Delsarte–Yudin bounds for 23 particles on the sphere S² with the double-Gaussian potential exp(−4r²) − 0.5 exp(−12r²)

N = 23 classical particles lie on the unit sphere in ℝ³, and r is the chord between two. The energy E sums exp(−4r²) − 0.5 exp(−12r²) over all 253 pairs, and E₀ is its minimum. Particles may coincide.

Bounds are rounded outwards (lower ones down, upper ones up). Gaps and the slack on the trial come from the printed bounds.

Write exp(−4r²) − 0.5 exp(−12r²) as f(t), with t = x·y = 1 − r²/2. The zonal polynomials of S² are P₁ = t, P₂ = (3t² − 1)/2, P₃ = (5t³ − 3t)/2, P₄ = (35t⁴ − 30t² + 3)/8, P₅ = (63t⁵ − 70t³ + 15t)/8, … By the addition theorem, each structure factor S_k = 1 + (2/23) Σ_pairs P_k(t) is a sum of squares. For h = Σ c_k P_k,
E = 264.5 c₀ − 11.5 h(1) + Σ_pairs (f − h) + 11.5 Σ_(k≥1) c_k S_k,
so E₀ ≥ 264.5 c₀ − 11.5 h(1) if h ≤ f and c₁, c₂, … ≥ 0. Numerically f = 0.0521 + 0.134 P₁ + 0.164 P₂ + 0.143 P₃ + 0.0926 P₄ + 0.0405 P₅ + 0.00222 P₆ − 0.0186 P₇ − 0.0256 P₈ − 0.0244 P₉ + … The negative P₇ term rules out h = f.

Linear programs find h, and interval arithmetic proves h ≤ f. The dual optimum (uncertified) gives a particle w partners at each contact point t, and its first negative S_k shows the least degree worth trying next.
degree | t (w) with w ≥ 0.01 | f(t) | lower bound | next S_k ≤ −0.002 (k ≤ 30) | seconds
1 | −0.045 (22) | 0.0002 | 0.05 | S₂ = −9.9 | 0.04
2 | −1 (5.5), 0.27 (16.5) | 1×10⁻⁷, 0.003 | 0.55 | S₃ = −10 | 0.07
3 | −0.601 (10.9), 0.496 (11.1) | 3×10⁻⁶, 0.018 | 2.27 | S₄ = −6.6 | 0.07
4 | −1 (2.4), −0.336 (11), 0.595 (8.6) | 1×10⁻⁷, 2×10⁻⁵, 0.039 | 3.85 | S₅ = −6.3 | 0.05
5 | −0.794 (5.8), −0.082 (9.5), 0.661 (6.7) | 6×10⁻⁷, 0.0002, 0.066 | 5.118 | S₆ = −3.8 | 0.05
7 | −1 (0.91), −0.707 (5.6), −0.077 (8.3), 0.616 (6.9), 1 (0.3) | 1×10⁻⁷, 1×10⁻⁶, 0.0002, 0.046, 0.5 | 5.372 | S₉ = −2.6 | 0.08
9 | −0.941 (1.7), −0.659 (5.1), −0.063 (8.1), 0.619 (6.8), 1 (0.29) | 2×10⁻⁷, 2×10⁻⁶, 0.0002, 0.047, 0.5 | 5.381 | S₁₀ = −2.8 | 0.07
12 | −1 (0.24), …, −0.231 (4.8), 0.028 (4.4), 0.615 (6.8), 1 (0.31) | 1×10⁻⁷, …, 5×10⁻⁵, 0.0004, 0.046, 0.5 | 5.406 | S₁₈ = −0.0089 | 0.07
30 | −0.999 (0.24), …, −0.224 (2.7), 0.027 (4.4), 0.615 (6.8), 1 (0.32) | 1×10⁻⁷, …, 6×10⁻⁵, 0.0004, 0.046, 0.5 | 5.406 | – | 0.1

The best of 300 descents has, numerically, the point group D3, 5 kinds of site (6 + 6 + 6 + 3 + 2) and the Delaunay coordinations 5 (×12), 6 (×11), with t from −1 to 0.753. Its S_k start 0, 0.0011, 0.0021, 0.0087, 0.0060, 0.029, 0.17, 3.3, 3.1. Its verified energy gives 5.406 ≤ E₀ ≤ 5.825. Relative to the upper bound, the gap is 99% at degree 1, 91% at 2, 61% at 3, 34% at 4, 12% at 5, 7.8% at 7, 7.6% at 9, 7.2% at 12 and 7.2% at 30.

A short certificate is exactly
h = 0.04199 + 0.1084 P₁ + 0.1311 P₂ + 0.111 P₃ + 0.0694 P₄ + 0.0306 P₅ + 0.0075 P₆,
with h ≤ f proved on 16 subintervals. It has h(1) = 0.49999 against f(1) = 0.5, so E₀ ≥ 5.356. Its slack on the trial is 0.469. From unrounded values, the S_k supply 3.4% of that. The table shares out the rest, assigning the trial's pairs to the nearest local minimum of f − h.
t | P₁, P₂, P₃, P₄, P₅, P₆ | f | h | pairs | share of slack
−1 | −1, 1, −1, 1, −1, 1 | 1×10⁻⁷ | −0.00001 | 16 | 1.0%
−0.706 | −0.706, 0.248, 0.179, −0.407, 0.374, −0.145 | 1×10⁻⁶ | −0.00008 | 78 | 5.1%
−0.078 | −0.078, −0.491, 0.116, 0.352, −0.142, −0.273 | 0.00018 | 0.00009 | 90 | 17.3%
0.616 | 0.616, 0.069, −0.34, −0.418, −0.192, 0.132 | 0.04628 | 0.04624 | 69 | 73.2%
1 | 1, 1, 1, 1, 1, 1 | 0.50000 | 0.49999 | 0 | 0%

The same h gives E₀ ≥ 0.020995N² − 0.249995N for every N.
N | lower | trial's sites × occupancy | upper
21 | 4.008 | 21×1 | 4.244
22 | 4.661 | 22×1 | 4.979
23 | 5.356 | 23×1 | 5.825
24 | 6.093 | 3×2 + 18×1 | 6.669
25 | 6.872 | 4×2 + 17×1 | 7.533